A trapped particle with a non-parabolic dispersion

(a) A particle on the line has the energy K + x², with ħ = 1 and K = p⁴ + 9|p|³ + p²/4, where p is its momentum. Enclose its lowest level, written E₀.
(b) Enclose its lowest level among odd states, written E₀. The rest is as in (a).

Bounds are rounded outwards (lower ones down, upper ones up). Gaps and percentages come from the rounded numbers as printed.

(a) In momentum space the trap acts as the kinetic energy and K as the potential. Renaming p as x gives H = −d²/dx² + V. Here V = x⁴ + 9|x|³ + x²/4. The ground state has no node, so work among even states. By symmetry all formulas are written for x > 0.

For real W(x), integrating ‖ψ′ + Wψ‖² by parts gives H = A†A + U, with A = d/dx + W and U = V + W′ − W² (W(0) = 0 leaves no boundary term). As A†A ≥ 0, E₀ ≥ inf U, and a number lies under U if the difference can be written with no negative term.

With W = ax, U = x⁴ + 9x³ + (1/4 − a²)x² + a, and inf U is largest near a = 2.57. For W = 5x/2,
  W′ = 5/2 and W² = 25x²/4
  U = x⁴ + 9x³ − 6x² + 5/2
  U − 32/15 = x⁴ + 9x³ − 6x² + 11/30 = x(x − 2/5)²(x + 49/5) + (42/25)(x − 7/15)² + 1/1250 ≥ 0
so E₀ ≥ 32/15 > 2.133.

With W = bx² + ax, U = (1 − b²)x⁴ + (9 − 2ab)x³ + (1/4 − a²)x² + 2bx + a, and inf U is largest near a = 2.46 and b = 0.858. For W = 19x²/20 + 49x/20,
  W′ = 19x/10 + 49/20 and W² = 361x⁴/400 + 931x³/200 + 2401x²/400
  U = 39x⁴/400 + 869x³/200 − 2301x²/400 + 19x/10 + 49/20
  U − 73/30 = (x − 2/3)²(39x²/400 + 351x/80 + 3/80) + 7x³/80 + x²/60 ≥ 0
so E₀ ≥ 73/30 > 2.433.

Upper bound. The mean energy of any trial state is at least E₀. The state ψ = e^(−a²x²/2) has ⟨xⁿ⁺²⟩/⟨xⁿ⟩ = (n + 1)/(2a²) and ⟨x⟩ = 1/(√π·a), and kinetic energy a²/2. So ⟨H⟩ = a²/2 + 3/(4a⁴) + 9/(√π·a³) + 1/(8a²), which has a minimum near a = 1.77, and a = 7/4 gives E₀ ≤ 49/32 + 192/2401 + 576/(343√π) + 2/49 < 2.600.

So 2.433 ≤ E₀ ≤ 2.600, a gap of 6.5% of the zero-point energy. Numerically (uncertified) E₀ ≈ 2.5825. On the same scale the lower bounds 2.133 and 2.433 miss it by 17% and 5.8%, and the upper by 0.68%.

(b) Here V = x⁴ + 9|x|³ + x²/4. Writing ψ = xf(|x|) makes f a radial function in 3 dimensions, with ∇²f = f″ + 2f′/x and weight x². Below, x stands for |x|.

For real W(x), integrating ‖f′ + Wf‖² by parts gives H = A†A + U, with A = d/dx + W and U = V + div W − W², where div W = W′ + 2W/x (it is enough to treat f that vanish near x = 0).

With W = ax, U = x⁴ + 9x³ + (1/4 − a²)x² + 3a, and inf U is largest near a = 3.22. For W = 3x,
  div W = 9 and W² = 9x²
  U = x⁴ + 9x³ − 35x²/4 + 9
  U − 63/8 = x⁴ + 9x³ − 35x²/4 + 9/8 = (x − 3/5)²(x² + 51x/5 + 25/8) + x²/200 + 39x/500 ≥ 0
so E₀ ≥ 63/8 = 7.875.

With W = bx² + ax, U = (1 − b²)x⁴ + (9 − 2ab)x³ + (1/4 − a²)x² + 4bx + 3a, and inf U is largest near a = 2.84 and b = 0.769. For W = 3x²/4 + 17x/6,
  div W = 3x + 17/2 and W² = 9x⁴/16 + 17x³/4 + 289x²/36
  U = 7x⁴/16 + 19x³/4 − 70x²/9 + 3x + 17/2
  U − 17/2 = 7x⁴/16 + 19x³/4 − 70x²/9 + 3x = (7/16)x²(x − 2/3)² + (16/3)x(x − 3/4)² + x²/36 ≥ 0
so E₀ ≥ 17/2 = 8.5.

With W = kx² + bx + a/x, U = (1 − k²)x⁴ + (9 − 2bk)x³ + (1/4 − b²)x² + (4k − 2ak)x + 3b − 2ab + (a − a²)/x², and inf U is largest near a = 0.00760, b = 2.65 and k = 1.00. For W = x² + 53x/20 + 1/(125x),
  div W = 4x + 159/20 + 1/(125x²) and W² = x⁴ + 53x³/10 + 2809x²/400 + 2x/125 + 53/1250 + 1/(15625x²)
  U = 37x³/10 − 2709x²/400 + 498x/125 + 19769/2500 + 124/(15625x²)
  x²(U − 173/20) = 37x⁵/10 − 2709x⁴/400 + 498x³/125 − 464x²/625 + 124/15625 = (x − 1/5)²[(x − 3/4)²(37x/10 + 10529/43125) + 9211x²/690000 + 1829x/460000] + (9/460)(x − 53/150)² ≥ 0
so E₀ ≥ 173/20 = 8.65.

Upper bound. The state f = e^(−a²x²/2) has ⟨xⁿ⁺²⟩/⟨xⁿ⟩ = (n + 3)/(2a²) and ⟨x⟩ = 2/(√π·a), and kinetic energy 3a²/2. So ⟨H⟩ = 3a²/2 + 15/(4a⁴) + 36/(√π·a³) + 3/(8a²), which has a minimum near a = 1.88, and a = 15/8 gives E₀ ≤ 675/128 + 1024/3375 + 2048/(375√π) + 8/75 < 8.765.

So 8.650 ≤ E₀ ≤ 8.765, a gap of 1.3% of the height above the bottom of the well. Numerically (uncertified) E₀ ≈ 8.7304. On the same scale the lower bounds 7.875, 8.500 and 8.650 miss it by 9.8%, 2.6% and 0.92%, and the upper by 0.40%.